The three lowest ¹D levels of O⁶⁺, with the repulsion screened at κ = 2

Two electrons move in continuous space around a fixed nucleus of charge 8. In atomic units,
H = p₁²/2 + p₂²/2 − 8/r₁ − 8/r₂ + exp(−2r₁₂)/r₁₂.
The ¹D sector has L = 2, even parity and symmetry in the positions of 1 and 2. Its continuum starts at E∞ = −32, the 1s energy of O⁷⁺. Enclose its lowest levels E₁ ≤ E₂ ≤ E₃, relative to the binding energies Bₖ = E∞ − Eₖ, taking the bound on E₄ from a homotopy.

Bounds and the final ranges are rounded outwards (lower ends down, upper ends up), but Ritz values along the path to the nearest. Gaps, shortfalls and margins come from the printed numbers, unless stated otherwise.

The start. Dropping exp(−2r₁₂)/r₁₂ leaves the hydrogenic H(0), whose lowest ¹D levels are at least −35.556 (1s3d), −34.000 (1s4d), −33.280 (1s5d), −32.889 (1s6d), −32.654 (1s7d), −32.500 (1s8d), −32.396 (1s9d), −32.320 (1s10d), −32.265 (1s11d) and −32.223 (1s12d).

The homotopy. H(t) = H(0) + t × exp(−2r₁₂)/r₁₂ increases with t, so a lower bound on a level holds for all later t. Each step picks a t at which level j is still under the known bound ρ on level j + 1, and bounds level j by Temple's inequality, Eⱼ ≥ ⟨H⟩ − σ²/(ρ − ⟨H⟩), for a function of 170 terms with variance σ². It starts from H(0)'s level 5, and rounds each bound down:
t | known | ⟨H(t)⟩ | σ² | new
1 | E₅ ≥ −32.654 | −32.8751 | 7.89e-5 | E₄ ≥ −32.876
So the index falls from 5 to 4, and that level's Ritz value at t = 1 is −32.875.

The lowest Ritz values along the path, in the homotopy's space of 170 terms:
t | E₁ | E₂ | E₃ | E₄
0 | −35.556 | −34.000 | −33.280 | −32.889
0.25 | −35.522 | −33.987 | −33.274 | −32.885
0.5 | −35.490 | −33.975 | −33.268 | −32.882
0.75 | −35.459 | −33.963 | −33.262 | −32.878
1 | −35.428 | −33.952 | −33.256 | −32.875

Temple and Lehmann. Take the bound on E₄ as ρ = −32.876. No level lies between E₃ and ρ, so (H − E₃)(H + 32.876) ≥ 0. Any ψ with ⟨H⟩ < −32.876 and variance σ² then gives E₃ ≥ ⟨H⟩ − σ²/(−32.876 − ⟨H⟩). Temple's bound uses the third Rayleigh–Ritz function, and Lehmann's the function that maximizes the right-hand side, among
ψ = [w₂²P(Ω) + w₁w₂P(Ω − 2) + w₁²P(Ω − 4)] exp(−8r₁ − 1.4r₂) + [w₂²P(Ω − 2) + w₁w₂P(Ω − 3)] exp(−8r₁ − 8r₂) + (1 ↔ 2),
where wⱼ = xⱼ + iyⱼ, and each P(n) is any polynomial of degree n in r₁, r₂, r₁₂ (absent for n < 0). The table gives the Ritz upper bound, that function's variance, the two lower bounds, and the gap from Lehmann to Ritz.
Ω | terms | Ritz | σ² | Temple | Lehmann | gap/B₃ | seconds
1 | 4 | −2.3 | 347 | – | – | – | 0.02
2 | 12 | −33.2286 | 0.0302 | −33.315 | −33.274 | 0.036 | 0.05
3 | 29 | −33.2550 | 0.00570 | −33.271 | −33.266 | 0.0088 | 0.1
4 | 59 | −33.25599 | 9.54e-4 | −33.2586 | −33.25680 | 6.4e-4 | 0.2
5 | 107 | −33.256004 | 1.74e-4 | −33.25647 | −33.25615 | 1.2e-4 | 0.6
6 | 177 | −33.256006 | 1.75e-5 | −33.256053 | −33.256018 | 9.6e-6 | 1
Up to Ω = 1 the Ritz value exceeds −32.876, so no lower bound is given. Interval arithmetic certifies −33.256018 ≤ E₃ ≤ −33.256006, and the upper bound gives the scale B₃ ≈ 1.256.

A certificate of 10 terms:
ψ = (1 − 1.1r₂ + 0.304r₂² − 0.0175r₂³) w₂² exp(−8r₁ − 1.4r₂) + (−0.00189r₁) w₁w₂ exp(−8r₁ − 1.4r₂) + (−0.0943 − 0.915r₂ − 0.18r₁ + 0.739r₁₂) w₂² exp(−8r₁ − 8r₂) + (−0.0315) w₁w₂ exp(−8r₁ − 8r₂) + (1 ↔ 2)
has ⟨H⟩ ≈ −33.25359 and σ² ≈ 0.00468. Subtracting 0.00468/0.37759 gives E₃ ≥ −33.2660, which is 0.0080 B₃ short of the upper bound. Refitting without each term in turn, with unrounded coefficients, multiplies the shortfall by 3.9, 3.0, 2.1, 1.3, 1.0, 1.1, 1.2, 1.1, 1.7, 1.0.

Where the slack in E₃ is. By quadrature, each range of the larger distance holds these shares of the Ritz function's probability and variance:
max(r₁, r₂) | probability at Ω = 5 | σ² at Ω = 2 | σ² at Ω = 5
below 0.06 | < 0.1% | < 0.1% | 0.7%
0.06 to 0.5 | 0.5% | 43.0% | 74.1%
0.5 to 4 | 28.6% | 46.8% | 24.1%
4 to 10 | 70.9% | 10.1% | 1.0%
above 10 | < 0.1% | 0.1% | 0.1%

Level 2. The lower bound on E₃, rounded down, now serves as ρ = −33.257, with
ψ = [w₂²P(Ω) + w₁w₂P(Ω − 2) + w₁²P(Ω − 4)] exp(−8r₁ − 1.8r₂) + [w₂²P(Ω − 2) + w₁w₂P(Ω − 3)] exp(−8r₁ − 8r₂) + (1 ↔ 2).
Ω | terms | Ritz | σ² | Temple | Lehmann | gap/B₂ | seconds
1 | 4 | −33.9359 | 0.0247 | −33.973 | −33.971 | 0.018 | 0.01
2 | 12 | −33.9515 | 0.0172 | −33.977 | −33.970 | 0.0095 | 0.04
3 | 29 | −33.9517 | 0.00778 | −33.963 | −33.9574 | 0.0029 | 0.1
4 | 59 | −33.95182 | 0.00114 | −33.9535 | −33.95250 | 3.5e-4 | 0.2
5 | 107 | −33.951834 | 1.10e-4 | −33.95200 | −33.951927 | 4.8e-5 | 0.6
6 | 177 | −33.9518351 | 9.26e-6 | −33.951849 | −33.9518421 | 3.6e-6 | 1
So −33.9518421 ≤ E₂ ≤ −33.9518351, and the upper bound gives the scale B₂ ≈ 1.952.

A certificate of 9 terms:
ψ = (1 − 0.86r₂ + 0.28r₂² + 0.000033r₁r₁₂ − 0.074r₂³) w₂² exp(−8r₁ − 1.8r₂) + (−0.13 − 1.7r₂ − 0.17r₁ + 0.7r₁₂) w₂² exp(−8r₁ − 8r₂) + (1 ↔ 2)
has ⟨H⟩ ≈ −33.80326 and σ² ≈ 0.0847. Subtracting 0.0847/0.54626 gives E₂ ≥ −33.9584, which is 0.0034 B₂ short of the upper bound. Refitted without each term in turn, the shortfall grows by factors of 2.3, 3.3, 1.7, 1.0, 1.5, 1.1, 1.4, 1.0, 1.4.

What mattered for E₂. With the space at Ω = 5 restricted in one way at a time, the unrounded bounds lie this far from the unrounded Ritz value at Ω = 6, in units of B₂:
restriction | terms | Ritz above | Lehmann below
full space | 107 | 2.6e-7 | 4.7e-5
without exp(−8r₁ − 8r₂) | 80 | 3.3e-5 | 6.9e-4
no r₁₂ in P | 48 | 6.1e-5 | 8.1e-4
even powers of r₁₂ in P | 68 | 1.6e-5 | 7.5e-4
P linear in r₁₂ | 78 | 3.9e-6 | 4.9e-4
P quadratic in r₁₂ | 95 | 4.8e-7 | 1.2e-4
only the factor w₂² | 76 | 1.4e-5 | 4.1e-4

Level 1. The lower bound on E₂, rounded down, now serves as ρ = −33.96, with
ψ = [w₂²P(Ω) + w₁w₂P(Ω − 2) + w₁²P(Ω − 4)] exp(−8r₁ − 3.9r₂) + [w₂²P(Ω − 2) + w₁w₂P(Ω − 3)] exp(−8r₁ − 8r₂) + (1 ↔ 2).
Ω | terms | Ritz | σ² | Temple | Lehmann | gap/B₁ | seconds
0 | 1 | −34.44 | 6.68 | −49 | −49 | 4.2 | 0.01
1 | 4 | −35.29 | 1.105 | −36.13 | −35.68 | 0.11 | 0.01
2 | 12 | −35.417 | 0.204 | −35.56 | −35.443 | 0.0076 | 0.04
3 | 29 | −35.4278 | 0.0183 | −35.441 | −35.4298 | 5.8e-4 | 0.1
4 | 59 | −35.42844 | 0.00112 | −35.42921 | −35.42859 | 4.4e-5 | 0.2
5 | 107 | −35.4284659 | 6.04e-5 | −35.428508 | −35.428478 | 3.5e-6 | 0.7
6 | 177 | −35.42846666 | 4.68e-6 | −35.4284699 | −35.4284679 | 3.6e-7 | 1
At Ω = 2, by the unrounded values, Lehmann gives up about 0.016 in ⟨H⟩ to cut σ² from 0.204 to 0.0598. So −35.4284679 ≤ E₁ ≤ −35.42846666, and the upper bound gives the scale B₁ ≈ 3.428.

A certificate of 8 terms:
ψ = (r₂ − 0.53r₂² + 0.083r₂r₁₂ − 0.033r₁₂² + 0.44r₂³ − 0.0041r₂r₁₂²) w₂² exp(−8r₁ − 3.9r₂) + (0.22 + 0.17r₁₂) w₂² exp(−8r₁ − 8r₂) + (1 ↔ 2)
has ⟨H⟩ ≈ −35.42574 and σ² ≈ 0.0166. Subtracting 0.0166/1.46574 gives E₁ ≥ −35.4371, which is 0.0025 B₁ short of the upper bound. Refitted without each term in turn, the shortfall grows by factors of 53, 4.5, 1.2, 1.1, 8.9, 1.0, 9.9, 1.8.

Uncertified moments of three trial functions for E₁, where a cusp is the mean logarithmic slope of ψ at contact:
function | Ritz, Ω = 2 | Lehmann, Ω = 2 | Ritz, Ω = 6
⟨r₁⟩ = ⟨r₂⟩ | 0.7583 | 0.7227 | 0.7799
⟨r₁₂⟩ | 1.343 | 1.273 | 1.386
⟨1/r₁₂⟩ | 0.8628 | 0.9082 | 0.8463
cusp in r₁ (Kato's value: −8) | −7.995 | −7.998 | −8.000

What the starting level buys:
start at t = 0 | steps in t | E₄ ≥ | margin over E₃'s upper bound, in B₃
E₄ ≥ −32.889 | none | −32.889 | 0.29
E₅ ≥ −32.654 | 1 | −32.876 | 0.30
E₆ ≥ −32.5 | 1, 1 | −32.876 | 0.30
E₇ ≥ −32.396 | 1, 1, 1 | −32.876 | 0.30
E₈ ≥ −32.32 | 1, 1, 1, 1 | −32.876 | 0.30
E₉ ≥ −32.265 | 1, 1, 1, 1, 1 | −32.876 | 0.30
E₁₀ ≥ −32.223 | 1, 1, 1, 1, 1, 1 | −32.876 | 0.30

What follows. One unit of energy is about 27.211 eV, and the approximate values come from the lower ends. The last 2 columns show how far each lower bound falls short of the best upper one, divided by that level's scale.
k | Bₖ | ≈ Bₖ in eV | H(0) | Lehmann
1 | 3.42846666 to 3.42846790 | 93.3 | 0.037 | 3.6e-7
2 | 1.9518351 to 1.9518421 | 53.1 | 0.025 | 3.6e-6
3 | 1.256006 to 1.256018 | 34.2 | 0.019 | 9.6e-6
The fourth ¹D level is bound by at most 0.88.